A lower bound worked in full for HBOH⁺, (4e, 4o)

The model geometry is linear, with these bond lengths in Å: B–O 1.22; B–H1 1.19; O–H2 0.97. H is the Coulomb Hamiltonian of 4 electrons in the 4 natural orbitals of a ¹A₁ CASSCF/cc-pVDZ solution, with 5 inner orbitals (5 a₁) kept full.

Orbitals (C2v labels; main atomic weights):
1 (b₁), 2 (b₂): π(B–O); O 2p 84%, B 2p 15%
3 (b₁), 4 (b₂): π*(B–O); B 2p 59%, O 2p 11%, non-valence 30%

With E_pq = Σ_σ a†_pσ a_qσ, and leaving out the constant energy of the nuclei and inner orbitals, H = Σ h_pq E_pq + ½ Σ (pq|rs)(E_pq E_rs − δ_qr E_ps). The integrals below, rounded to whole millihartrees (mEh), define this finite model, whose lower bounds say nothing about the continuum. Those not related to them by permutation symmetry are zero.
h₁₁ = −2812, h₂₂ = −2812, h₃₃ = −1798, h₄₄ = −1798, h₁₃ = 516, h₂₄ = −516
(11|11) = 691, (22|22) = 691, (33|33) = 574, (44|44) = 574, (11|22) = 628, (11|33) = 599, (11|44) = 554, (22|33) = 554, (22|44) = 599, (33|44) = 528
(12|12) = 32, (13|13) = 164, (14|14) = 16, (23|23) = 16, (24|24) = 164, (34|34) = 23
(11|13) = −188, (11|24) = 166, (12|14) = 11, (12|23) = −11, (12|34) = −22, (13|22) = −166, (13|24) = −132, (13|33) = −128, (13|44) = −117, (14|23) = −16, (14|34) = −6, (22|24) = 188, (23|34) = 6, (24|33) = 117, (24|44) = 128

Enclose its lowest singlet energy E by a trial state and a certificate short enough to check.

Energy bounds are rounded outwards (lower ones down, upper ones up), and floors on eigenvalues and the certificate's constant are rounded down. Gaps come from the printed energies.

The determinant Φ with occupations |2200⟩ has E₀ = 2h₁₁ + 2h₂₂ + (11|11) + (22|22) + 4(11|22) − 2(12|12) = −7418. These orthogonal functions have its spin:
E₃₁E₄₂Φ, with squared norm 4 and coupling to Φ 4(13|24) − 2(14|23) = −496
E₃₁²Φ/2, with coupling to Φ (13|13) = 164, lies −2h₁₁ + 2h₃₃ − (11|11) + (33|33) − 4(11|22) + 4(22|33) + 2(12|12) − 2(23|23) = 1647 above it
E₄₂²Φ/2, with coupling to Φ (24|24) = 164
On Φ and these, H − E₀ has the lower triangle [0; −496, 7778; 164, −484, 1647; 164, −484, 0, 1647]. The coefficients 1, 0.05, −0.08, −0.08 give E ≤ −7418 − 53.8094/1.0228 ≤ −7470.60. Full CI, which is numerically exact, gives E ≤ −7472.907, so the correlation energy E₀ − E is 54.907 mEh.

On 4 electrons, H is a sum over pairs of K = (h + h′)/3 + v, where h and h′ act on the pair's two electrons and v is their repulsion. A singlet has on average 3 singlet and 3 triplet pairs. Each costs at least K's lowest eigenvalue for its spin (the D condition). The normalized pair 11 has 2×(−2812)/3 + 691 = −1183.7, and 12 has (−2812 − 2812)/3 + 628 ± 32. Here are K's blocks, as rounded lower triangles, each with a floor on its eigenvalues that was proved by exact elimination.
Singlet 11, 13, 22, 24, 33, 44: [−1183.7; −22.6, −773.7; 32.0, −15.6, −1183.7; 15.6, −38.0, 22.6, −773.7; 164.0, 62.2, 16.0, 8.5, −624.7; 16.0, −8.5, 164.0, −62.2, 23.0, −624.7] ≥ −1253.3
Singlet 12, 14, 23, 34: [−1214.7; 5.0, −966.7; −5.0, −154.0, −966.7; −148.0, 49.0, −49.0, −647.7] ≥ −1252.3
Triplet 12, 14, 23, 34: [−1278.7; −17.0, −998.7; −17.0, 110.0, −998.7; −116.0, 61.0, 61.0, −693.7] ≥ −1301.1
Triplet 13, 24: [−1101.7; −6.0, −1101.7] ≥ −1107.7
So E ≥ −3×1253.3 − 3×1301.1 = −7663.2, a gap of 347% of the correlation energy.

Holes give the Q condition. The full shell has the Fock elements F₁₁ = −2812 + 691 + 2×628 − 32 + 2×599 − 164 + 2×554 − 16 = 1229, F₂₂ = −2812 + 691 + 2×628 − 32 + 2×554 − 16 + 2×599 − 164 = 1229, F₃₃ = −1798 + 574 + 2×599 − 164 + 2×554 − 16 + 2×528 − 23 = 1935, F₄₄ = −1798 + 574 + 2×554 − 16 + 2×599 − 164 + 2×528 − 23 = 1935, F₁₃ = −349 and F₂₄ = 349, and the energy tr(h + F) = −2892. Its 4 holes have −F for h and the same repulsion, and form 3 singlet and 3 triplet pairs.
Singlet 11, 13, 22, 24, 33, 44: [−128.3; −101.4, −291.7; 32.0, −15.6, −128.3; 15.6, −38.0, 101.4, −291.7; 164.0, −16.5, 16.0, 8.5, −716.0; 16.0, −8.5, 164.0, 16.5, 23.0, −716.0] ≥ −775.1
Singlet 12, 14, 23, 34: [−159.3; 60.7, −484.7; −60.7, −154.0, −484.7; −148.0, −6.7, 6.7, −739.0] ≥ −774.9
Triplet 12, 14, 23, 34: [−223.3; 38.7, −516.7; 38.7, 110.0, −516.7; −116.0, 5.3, 5.3, −785.0] ≥ −808.9
Triplet 13, 24: [−619.7; −6.0, −619.7] ≥ −625.7
So E ≥ −2892 − 3×775.1 − 3×808.9 = −7644.0, a gap of 312%.

Subtracting squares first does better. Let γ_pq = ⟨E_pq⟩ and Γ_pq,rs = Σ_στ ⟨a†_pσ a†_qτ a_sτ a_rσ⟩ = Γ_qp,sr = Γ_rs,pq in a real state, so that ⟨H⟩ = Σ h_pq γ_pq + ½ Σ (pr|qs) Γ_pq,rs. ‖B‖² is ⟨B†B⟩ summed over any spin components, P†_pq = a†_p↑a†_q↓ + a†_q↑a†_p↓ (one term if p = q), and σ_pq = a†_p σ a_q with Pauli's matrices.
s₁ = ‖E₂₄ − 0.59E₁₃ + 0.17E₄₂ − 0.16E₃₁‖² = 0.0256γ₁₁ + 0.0289γ₂₂ + 0.3481γ₃₃ + γ₄₄ + 0.3737Γ₁₃,₃₁ + 1.0289Γ₂₄,₄₂ + 0.1888Γ₁₁,₃₃ − 0.5206Γ₁₂,₃₄ − 1.2344Γ₁₄,₃₂ + 0.34Γ₂₂,₄₄
s₂ = ‖P†₁₁ + 0.67P†₂₂ + 0.11P†₃₃ + 0.09P†₄₄‖² = 1.4691 − γ₁₁ − 0.4489γ₂₂ − 0.0121γ₃₃ − 0.0081γ₄₄ + 0.5Γ₁₁,₁₁ + 0.22445Γ₂₂,₂₂ + 0.00605Γ₃₃,₃₃ + 0.00405Γ₄₄,₄₄ + 0.67Γ₁₁,₂₂ + 0.11Γ₁₁,₃₃ + 0.09Γ₁₁,₄₄ + 0.0737Γ₂₂,₃₃ + 0.0603Γ₂₂,₄₄ + 0.0099Γ₃₃,₄₄
s₃ = ‖E₁₂ − 0.95E₃₄ − 0.23E₂₃‖² = γ₂₂ + 0.0529γ₃₃ + 0.9025γ₄₄ + Γ₁₂,₂₁ + 0.0529Γ₂₃,₃₂ + 0.9025Γ₃₄,₄₃ − 0.46Γ₁₃,₂₂ − 1.9Γ₁₄,₂₃ + 0.437Γ₂₄,₃₃
s₄ = ‖E₁₃ + 0.22E₄₄ − 0.11E₄₂ + 0.09E₃₁‖² = 0.0081γ₁₁ + 0.0121γ₂₂ + γ₃₃ + 0.0484γ₄₄ − 0.0484γ₂₄ + 1.0081Γ₁₃,₃₁ + 0.0121Γ₂₄,₄₂ + 0.0484Γ₄₄,₄₄ + 0.18Γ₁₁,₃₃ − 0.22Γ₁₂,₃₄ − 0.0198Γ₁₄,₃₂ + 0.4796Γ₁₄,₃₄ − 0.0484Γ₂₄,₄₄
s₅ = ‖P†₁₁ − 0.85P†₁₃ + 0.3P†₂₄‖² = 2.625 − 1.7225γ₁₁ − 0.09γ₂₂ − 0.7225γ₃₃ − 0.09γ₄₄ + 1.7γ₁₃ + 0.5Γ₁₁,₁₁ + 0.7225Γ₁₃,₁₃ + 0.7225Γ₁₃,₃₁ + 0.09Γ₂₄,₂₄ + 0.09Γ₂₄,₄₂ − 1.7Γ₁₁,₁₃ + 0.6Γ₁₁,₂₄ − 0.51Γ₁₃,₂₄ − 0.51Γ₁₃,₄₂
s₆ = ‖σ₂₂ − 0.56σ₂₄ + 0.47σ₁₁‖² = 0.6627γ₁₁ + 3γ₂₂ + 0.9408γ₄₄ − 3.36γ₂₄ − 0.6627Γ₁₁,₁₁ − 0.94Γ₁₂,₁₂ − 1.88Γ₁₂,₂₁ − 3Γ₂₂,₂₂ − 0.6272Γ₂₄,₂₄ − 0.3136Γ₂₄,₄₂ + 0.5264Γ₁₂,₁₄ + 1.0528Γ₁₂,₄₁ + 3.36Γ₂₂,₂₄
s₇ = ‖P†₂₂ − 0.67P†₁₁ + 0.09P†₄₄ − 0.04P†₃₃‖² = 1.4586 − 0.4489γ₁₁ − γ₂₂ − 0.0016γ₃₃ − 0.0081γ₄₄ + 0.22445Γ₁₁,₁₁ + 0.5Γ₂₂,₂₂ + 0.0008Γ₃₃,₃₃ + 0.00405Γ₄₄,₄₄ − 0.67Γ₁₁,₂₂ + 0.0268Γ₁₁,₃₃ − 0.0603Γ₁₁,₄₄ − 0.04Γ₂₂,₃₃ + 0.09Γ₂₂,₄₄ − 0.0036Γ₃₃,₄₄
s₈ = ‖P†₁₂ − 0.17P†₂₃ − 0.1P†₃₄‖² = 2.0778 − γ₁₁ − 1.0289γ₂₂ − 0.0389γ₃₃ − 0.01γ₄₄ + 0.34γ₁₃ − 0.034γ₂₄ + Γ₁₂,₁₂ + Γ₁₂,₂₁ + 0.0289Γ₂₃,₂₃ + 0.0289Γ₂₃,₃₂ + 0.01Γ₃₄,₃₄ + 0.01Γ₃₄,₄₃ − 0.34Γ₁₂,₂₃ − 0.34Γ₁₂,₃₂ − 0.2Γ₁₂,₃₄ − 0.2Γ₁₂,₄₃ + 0.034Γ₂₃,₃₄ + 0.034Γ₂₃,₄₃
s₉ = ‖E₂₃ + 0.15E₁₂ − 0.09E₃₄‖² = 0.0225γ₂₂ + γ₃₃ + 0.0081γ₄₄ + 0.0225Γ₁₂,₂₁ + Γ₂₃,₃₂ + 0.0081Γ₃₄,₄₃ + 0.3Γ₁₃,₂₂ − 0.027Γ₁₄,₂₃ − 0.18Γ₂₄,₃₃

In ⟨H⟩ − 328s₁ − 204s₂ − 92.6s₃ − 236s₄ − 39.7s₅ − 18.3s₆ − 158s₇ − 71s₈ − 73s₉, these coefficients change:
constant: −1.4691×204 − 2.625×39.7 − 1.4586×158 − 2.0778×71 ≥ −781.9
γ₁₁: −2812 − 0.0256×328 + 204 − 0.0081×236 + 1.7225×39.7 − 0.6627×18.3 + 0.4489×158 + 71 ≈ −2420.13
γ₂₂: −2812 − 0.0289×328 + 0.4489×204 − 92.6 − 0.0121×236 + 0.09×39.7 − 3×18.3 + 158 + 1.0289×71 − 0.0225×73 ≈ −2647.28
γ₃₃: −1798 − 0.3481×328 + 0.0121×204 − 0.0529×92.6 − 236 + 0.7225×39.7 + 0.0016×158 + 0.0389×71 − 73 ≈ −2191.91
γ₄₄: −1798 − 328 + 0.0081×204 − 0.9025×92.6 − 0.0484×236 + 0.09×39.7 − 0.9408×18.3 + 0.0081×158 + 0.01×71 − 0.0081×73 ≈ −2231.59
γ₁₃: 1032 − 1.7×39.7 − 0.34×71 = 940.37
γ₂₄: −1032 + 0.0484×236 + 3.36×18.3 + 0.034×71 ≈ −956.68
Γ₁₁,₁₁: 345.5 − 0.5×204 − 0.5×39.7 + 0.6627×18.3 − 0.22445×158 ≈ 200.31
Γ₁₂,₁₂: 628 + 0.94×18.3 − 71 ≈ 574.2
Γ₁₂,₂₁: 32 − 92.6 + 1.88×18.3 − 71 − 0.0225×73 ≈ −98.84
Γ₁₃,₁₃: 599 − 0.7225×39.7 ≈ 570.32
Γ₁₃,₃₁: 164 − 0.3737×328 − 1.0081×236 − 0.7225×39.7 ≈ −225.17
Γ₂₂,₂₂: 345.5 − 0.22445×204 + 3×18.3 − 0.5×158 ≈ 275.61
Γ₂₃,₂₃: 554 − 0.0289×71 ≈ 551.95
Γ₂₃,₃₂: 16 − 0.0529×92.6 − 0.0289×71 − 73 ≈ −63.95
Γ₂₄,₂₄: 599 − 0.09×39.7 + 0.6272×18.3 ≈ 606.9
Γ₂₄,₄₂: 164 − 1.0289×328 − 0.0121×236 − 0.09×39.7 + 0.3136×18.3 ≈ −174.17
Γ₃₃,₃₃: 287 − 0.00605×204 − 0.0008×158 ≈ 285.64
Γ₃₄,₃₄: 528 − 0.01×71 = 527.29
Γ₃₄,₄₃: 23 − 0.9025×92.6 − 0.01×71 − 0.0081×73 ≈ −61.87
Γ₄₄,₄₄: 287 − 0.00405×204 − 0.0484×236 − 0.00405×158 ≈ 274.11
Γ₁₁,₁₃: −376 + 1.7×39.7 = −308.51
Γ₁₁,₂₂: 32 − 0.67×204 + 0.67×158 = 1.18
Γ₁₁,₂₄: 22 − 0.6×39.7 = −1.82
Γ₁₁,₃₃: 164 − 0.1888×328 − 0.11×204 − 0.18×236 − 0.0268×158 ≈ 32.92
Γ₁₁,₄₄: 16 − 0.09×204 + 0.0603×158 ≈ 7.17
Γ₁₂,₁₄: 332 − 0.5264×18.3 ≈ 322.37
Γ₁₂,₂₃: −22 + 0.34×71 = 2.14
Γ₁₂,₃₂: −332 + 0.34×71 = −307.86
Γ₁₂,₃₄: −264 + 0.5206×328 + 0.22×236 + 0.2×71 ≈ −27.12
Γ₁₂,₄₁: 22 − 1.0528×18.3 ≈ 2.73
Γ₁₂,₄₃: −32 + 0.2×71 = −17.8
Γ₁₃,₂₂: −22 + 0.46×92.6 − 0.3×73 ≈ −1.3
Γ₁₃,₂₄: −44 + 0.51×39.7 ≈ −23.75
Γ₁₃,₄₂: −32 + 0.51×39.7 ≈ −11.75
Γ₁₄,₂₃: −44 + 1.9×92.6 + 0.027×73 ≈ 133.91
Γ₁₄,₃₂: −264 + 1.2344×328 + 0.0198×236 ≈ 145.56
Γ₁₄,₃₄: −234 − 0.4796×236 ≈ −347.19
Γ₂₂,₂₄: 376 − 3.36×18.3 ≈ 314.51
Γ₂₂,₃₃: 16 − 0.0737×204 + 0.04×158 ≈ 7.29
Γ₂₂,₄₄: 164 − 0.34×328 − 0.0603×204 − 0.09×158 ≈ 25.96
Γ₂₃,₃₄: 12 − 0.034×71 ≈ 9.59
Γ₂₃,₄₃: 234 − 0.034×71 ≈ 231.59
Γ₂₄,₃₃: 12 − 0.437×92.6 + 0.18×73 ≈ −15.33
Γ₂₄,₄₄: 256 + 0.0484×236 ≈ 267.42
Γ₃₃,₄₄: 23 − 0.0099×204 + 0.0036×158 ≈ 21.55
Sharing each, unrounded, among its equal moments gives new integrals, and a new K.
Singlet 11, 13, 22, 24, 33, 44: [−1212.79; 3.50, −1192.20; 1.18, −0.92, −1213.63; −1.29, −17.75, −3.10, −1193.55; 32.92, 40.63, 7.29, −10.84, −889.99; 7.17, −8.49, 25.96, −36.39, 21.55, −939.50] ≥ −1216.34
Singlet 12, 14, 23, 34: [−1213.77; 3.10, −980.57; 3.87, 139.73, −1125.06; −22.46, −22.86, −38.86, −1009.08] ≥ −1216.31
Triplet 12, 14, 23, 34: [−1016.09; 0.37, −1012.57; −1.73, −5.82, −997.16; −4.66, −10.86, 48.45, −885.34] ≥ −1016.27
Triplet 13, 24: [−741.86; −6.00, −845.21] ≥ −845.57
So E ≥ −781.9 − 3×1216.34 − 3×1016.27 = −7479.73, a gap of 12%, and with the short trial state −7479.73 ≤ E ≤ −7470.60.

What each square buys, with the weights optimized afresh each time:
square | E ≥ with those up to it | E ≥ with all but it
s₁ | −7577.7 | −7589.9
s₂ | −7546.7 | −7564.6
s₃ | −7539.2 | −7503.5
s₄ | −7532.8 | −7496.4
s₅ | −7532.5 | −7499.6
s₆ | −7515.7 | −7507.5
s₇ | −7505.5 | −7515.7
s₈ | −7485.7 | −7505.5
s₉ | −7479.4 | −7485.7

A semidefinite program over all squares of aa, a†a† and a†a (DQG) certifies −7473.765 (a gap of 1.6%, in 0.03 s). Adding T1 and T2′, the sums of two squares of cubic operators whose three-electron terms cancel, gives −7473.107 (a gap of 0.36%, in 0.08 s).